The band edge of a layered potential

(a) A particle on the line has H = −d²/dx² + V (ħ²/2m = 1). V is periodic, and each period has layers of widths w = (1/2, 1/2, 1/2, 1/2, 1/4) and heights h = (0, 2, 8, 16, 8). Enclose the bottom E₀ of the spectrum.
(b) As in (a), with h = (0, 4, 8, 16, 8).

Bounds are rounded outwards (lower ones down, upper ones up), the free gap is rounded down, and the rank-one test's sum is rounded up. Percentages come from the rounded numbers as printed.

(a) The bottom belongs to a periodic function, and H ≥ V + W′ − W² for any W. The mean of V is μ = (1 + 4 + 8 + 2)/(9/4) = 20/3, an upper bound. With W′ = μ − V, W passes the interfaces at 0, 10/3, 17/3, 5, 1/3, 0 plus a constant, so centring it gives E₀ ≥ 20/3 − (17/6)² = −49/36 > −1.37, no better than min V.

On one period −d²/dx² ≥ Δ(1 − |1⟩⟨1|), with Δ ≤ 4π²/(Σw)², the free gap, and |1⟩ the normalized constant. By Cauchy–Schwarz, H ≥ E if E < Δ and Σw/(h + Δ − E) ≤ Σw/Δ. Here 64π²/81 > 15/2 = Δ, and E = 7/2 passes the rank-one test: 1/8 + 1/12 + 1/24 + 1/40 + 1/48 ≤ 0.2959 ≤ 3/10. So E₀ ≥ 7/2 = 3.5.

For an upper bound let g be periodic with mean zero and g″ = V − μ, so that ∫Vg = −∫g′². At depth t in each layer, the first-order correction is
  g = 23/144 + 19t/6 − 10t²/3: ∫g′² = 343/216, ∫g² = 3487/13824
  g = 131/144 − t/6 − 7t²/3: ∫g′² = 241/216, ∫g² = 17027/69120
  g = 35/144 − 5t/2 + 2t²/3: ∫g′² = 511/216, ∫g² = 7067/69120
  g = −121/144 − 11t/6 + 14t²/3: ∫g′² = 223/216, ∫g² = 3227/7680
  g = −85/144 + 17t/6 + 2t²/3: ∫g′² = 973/432, ∫g² = 1109/46080
In all ∫g′² = 401/48, ∫g² = 48157/46080 and ∫(V − μ)g² = 10877/8640. So 1 + (2/3)g gives E₀ ≤ 20/3 + (−401/54 + 10877/19440)/(9/4 + 48157/103680) < 4.14.

So 3.50 ≤ E₀ ≤ 4.14, a gap of 24% of the depth below V's mean (2.62). Numerically (uncertified) E₀ ≈ 4.046. On the same scale the lower bounds −1.37 and 3.50 miss it by 207% and 21%, and the upper bounds 6.67 and 4.14 by 100% and 3.6%.

(b) The mean of V is μ = (2 + 4 + 8 + 2)/(9/4) = 64/9, an upper bound. With W′ = μ − V, W passes the interfaces at 0, 32/9, 46/9, 14/3, 2/9, 0 plus a constant, so centring it gives E₀ ≥ 64/9 − (23/9)² = 47/81 > 0.58.

Here 64π²/81 > 15/2 = Δ, and E = 23/6 passes the rank-one test: 3/22 + 3/46 + 3/70 + 3/118 + 3/140 ≤ 0.2913 ≤ 3/10. So E₀ ≥ 23/6 > 3.83.

At depth t in each layer, the first-order correction is
  g = 47/216 + 3t − 32t²/9: ∫g′² = 619/486, ∫g² = 12601/51840
  g = 179/216 − 5t/9 − 14t²/9: ∫g′² = 481/486, ∫g² = 27347/155520
  g = 35/216 − 19t/9 + 4t²/9: ∫g′² = 871/486, ∫g² = 4729/51840
  g = −169/216 − 5t/3 + 40t²/9: ∫g′² = 475/486, ∫g² = 3629/10368
  g = −109/216 + 25t/9 + 4t²/9: ∫g′² = 2029/972, ∫g² = 5087/311040
In all ∫g′² = 769/108, ∫g² = 90877/103680 and ∫(V − μ)g² = 27157/29160. So 1 + (2/3)g gives E₀ ≤ 64/9 + (−1538/243 + 27157/65610)/(9/4 + 90877/233280) < 4.88.

So 3.83 ≤ E₀ ≤ 4.88, a gap of 44% of the depth below V's mean (2.37). Numerically (uncertified) E₀ ≈ 4.746. On the same scale the lower bounds 0.58 and 3.83 miss it by 176% and 39%, and the upper bounds 7.12 and 4.88 by 100% and 5.7%.